The spectral gap from a supersymmetric partner

(a) On the line let W = −e^(−x) + 3 + (3/2)e^x and H₋ = −d²/dx² + W² − W′. Its gap Δ is the slowest relaxation rate of the diffusion dX = −2W(X)dt + √2·dB. Bound Δ.
(b) As in (a), with W = −(3/2)e^(−x) + 3 + (3/2)e^x.
(c) As in (a), with W = −3e^(−x) + 3 + (3/2)e^x.

Bounds are rounded outwards (lower ones down, upper ones up). Percentages come from the rounded numbers as printed.

(a) With Q = d/dx + W, H₋ = Q†Q annihilates the normalizable exp(−∫W). QQ† has the same spectrum without that zero, so Δ is the lowest level of H = QQ† = −d²/dx² + V, with V = W² + W′. Put y = e^(−x) > 0, so that y′ = −y and V = y² − 5y + 6 + 21/(2y) + 9/(4y²).

As H = H₋ + 2W′ and
  y(2W′ − 39/8) = 2y² − 39y/8 + 3 = 2(y − 39/32)² + 15/512 ≥ 0
the Bakry–Émery bound is Δ ≥ 39/8 = 4.875.

For real w(x), integrating ‖ψ′ + wψ‖² by parts gives H = A†A + U, with A = d/dx + w and U = V + w′ − w². As A†A ≥ 0, Δ ≥ inf U, and a number lies under U if the difference can be written with no negative term.

With w = by + a, U = (1 − b²)y² − (2ab + b + 5)y + 6 − a² + 21/(2y) + 9/(4y²), and inf U is largest near a = 2.78 and b = −1.00. For w = 3 − y,
  w′ = y and w² = y² − 6y + 9
  U = 2y − 3 + 21/(2y) + 9/(4y²)
  y²(U − 13/2) = 2y³ − 19y²/2 + 21y/2 + 9/4 = 2y(y − 5/2)² + (1/2)(y − 2)² + 1/4 ≥ 0
so Δ ≥ 13/2 = 6.5.

With w = ky + b + a/y, U = (1 − k²)y² − (2bk + k + 5)y − 2ak − b² + 6 + (−2ab + a + 21/2)/y + (9/4 − a²)/y², and inf U is largest near a = 1.50, b = 2.31 and k = −1.00. For w = −y + 7/3 + 3/(2y),
  w′ = y + 3/(2y) and w² = y² − 14y/3 + 22/9 + 7/y + 9/(4y²)
  U = 2y/3 + 32/9 + 5/y
  y(U − 36/5) = 2y²/3 − 164y/45 + 5 = (2/3)(y − 41/15)² + 13/675 ≥ 0
so Δ ≥ 36/5 = 7.2.

No orthogonality is needed for an upper bound on the partner. Take ψ = φ = y⁴ e^(−4y/3), so that ψ′/φ = 4y/3 − 4. Averaging over the normalized φ², ⟨yⁿ⁺¹⟩/⟨yⁿ⟩ = 3(n + 8)/8, so ⟨1/y²⟩ = 32/189, ⟨1/y⟩ = 8/21, ⟨y⟩ = 3 and ⟨y²⟩ = 81/8. Then
  kinetic = ⟨16y²/9 − 32y/3 + 16⟩ = 18 − 32 + 16 = 2
  potential = ⟨y² − 5y + 6 + 21/(2y) + 9/(4y²)⟩ = 81/8 − 15 + 6 + 4 + 8/21 = 925/168
and Δ ≤ 2 + 925/168 = 1261/168 < 7.506.

So 7.200 ≤ Δ ≤ 7.506, a gap of 4.1% of Δ itself. Numerically (uncertified) Δ ≈ 7.4720. On the same scale the lower bounds 4.875, 6.500 and 7.200 miss it by 35%, 13% and 3.6%, and the upper by 0.46%.

(b) Put y = e^(−x) > 0, so that y′ = −y and V = 9y²/4 − 15y/2 + 9/2 + 21/(2y) + 9/(4y²).

As H = H₋ + 2W′ and
  y(2W′ − 6) = 3y² − 6y + 3 = 3(y − 1)² ≥ 0
the Bakry–Émery bound is Δ ≥ 6.

With w = by + a, U = (9/4 − b²)y² − (2ab + b + 15/2)y + 9/2 − a² + 21/(2y) + 9/(4y²), and inf U is largest near a = 3.04 and b = −1.50. For w = 3 − 3y/2,
  w′ = 3y/2 and w² = 9y²/4 − 9y + 9
  U = 3y − 9/2 + 21/(2y) + 9/(4y²)
  y²(U − 29/4) = 3y³ − 47y²/4 + 21y/2 + 9/4 = 3y(y − 2)² + (1/4)(y − 3)² ≥ 0
so Δ ≥ 29/4 = 7.25.

With w = ky + b + a/y, U = (9/4 − k²)y² − (2bk + k + 15/2)y − 2ak − b² + 9/2 + (−2ab + a + 21/2)/y + (9/4 − a²)/y², and inf U is largest near a = 1.50, b = 2.38 and k = −1.50. For w = −3y/2 + 7/3 + 3/(2y),
  w′ = 3y/2 + 3/(2y) and w² = 9y²/4 − 7y + 17/18 + 7/y + 9/(4y²)
  U = y + 32/9 + 5/y
  y(U − 8) = y² − 40y/9 + 5 = (y − 20/9)² + 5/81 ≥ 0
so Δ ≥ 8.

Take ψ = φ = y^(13/3) e^(−2y), so that ψ′/φ = 2y − 13/3. Averaging over the normalized φ², ⟨yⁿ⁺¹⟩/⟨yⁿ⟩ = (3n + 26)/12, so ⟨1/y²⟩ = 36/115, ⟨1/y⟩ = 12/23, ⟨y⟩ = 13/6 and ⟨y²⟩ = 377/72. Then
  kinetic = ⟨4y² − 52y/3 + 169/9⟩ = 377/18 − 338/9 + 169/9 = 13/6
  potential = ⟨9y²/4 − 15y/2 + 9/2 + 21/(2y) + 9/(4y²)⟩ = 377/32 − 65/4 + 9/2 + 126/23 + 81/115 = 22867/3680
and Δ ≤ 13/6 + 22867/3680 = 92521/11040 < 8.381.

So 8.000 ≤ Δ ≤ 8.381, a gap of 4.6% of Δ itself. Numerically (uncertified) Δ ≈ 8.3436. On the same scale the lower bounds 6.000, 7.250 and 8.000 miss it by 28%, 13% and 4.1%, and the upper by 0.45%.

(c) Put y = e^(−x) > 0, so that y′ = −y and V = 9y² − 15y + 21/(2y) + 9/(4y²).

As H = H₋ + 2W′ and
  y(2W′ − 42/5) = 6y² − 42y/5 + 3 = 6(y − 7/10)² + 3/50 ≥ 0
the Bakry–Émery bound is Δ ≥ 42/5 = 8.4.

With w = by + a, U = (9 − b²)y² − (2ab + b + 15)y − a² + 21/(2y) + 9/(4y²), and inf U is largest near a = 3.62 and b = −3.00. For w = 7/2 − 3y,
  w′ = 3y and w² = 9y² − 21y + 49/4
  U = 9y − 49/4 + 21/(2y) + 9/(4y²)
  y²(U − 53/6) = 9y³ − 253y²/12 + 21y/2 + 9/4 = (y − 5/4)²(9y + 45/32) + (1/96)(y − 9/4)² ≥ 0
so Δ ≥ 53/6 > 8.83.

With w = ky + b + a/y, U = (9 − k²)y² − (2bk + k + 15)y − 2ak − b² + (−2ab + a + 21/2)/y + (9/4 − a²)/y², and inf U is largest near a = 1.50, b = 2.49 and k = −3.00. For w = −3y + 5/2 + 3/(2y),
  w′ = 3y + 3/(2y) and w² = 9y² − 15y − 11/4 + 15/(2y) + 9/(4y²)
  U = 3y + 11/4 + 9/(2y)
  y(U − 121/12) = 3y² − 22y/3 + 9/2 = 3(y − 11/9)² + 1/54 ≥ 0
so Δ ≥ 121/12 > 10.08.

Take ψ = φ = y^(23/4) e^(−9y/2), so that ψ′/φ = 9y/2 − 23/4. Averaging over the normalized φ², ⟨yⁿ⁺¹⟩/⟨yⁿ⟩ = (2n + 23)/18, so ⟨1/y²⟩ = 108/133, ⟨1/y⟩ = 6/7, ⟨y⟩ = 23/18 and ⟨y²⟩ = 575/324. Then
  kinetic = ⟨81y²/4 − 207y/4 + 529/16⟩ = 575/16 − 529/8 + 529/16 = 23/8
  potential = ⟨9y² − 15y + 21/(2y) + 9/(4y²)⟩ = 575/36 − 115/6 + 9 + 243/133 = 36545/4788
and Δ ≤ 23/8 + 36545/4788 = 100621/9576 < 10.51.

So 10.08 ≤ Δ ≤ 10.51, a gap of 4.1% of Δ itself. Numerically (uncertified) Δ ≈ 10.458. On the same scale the lower bounds 8.40, 8.83 and 10.08 miss it by 20%, 16% and 3.6%, and the upper by 0.50%.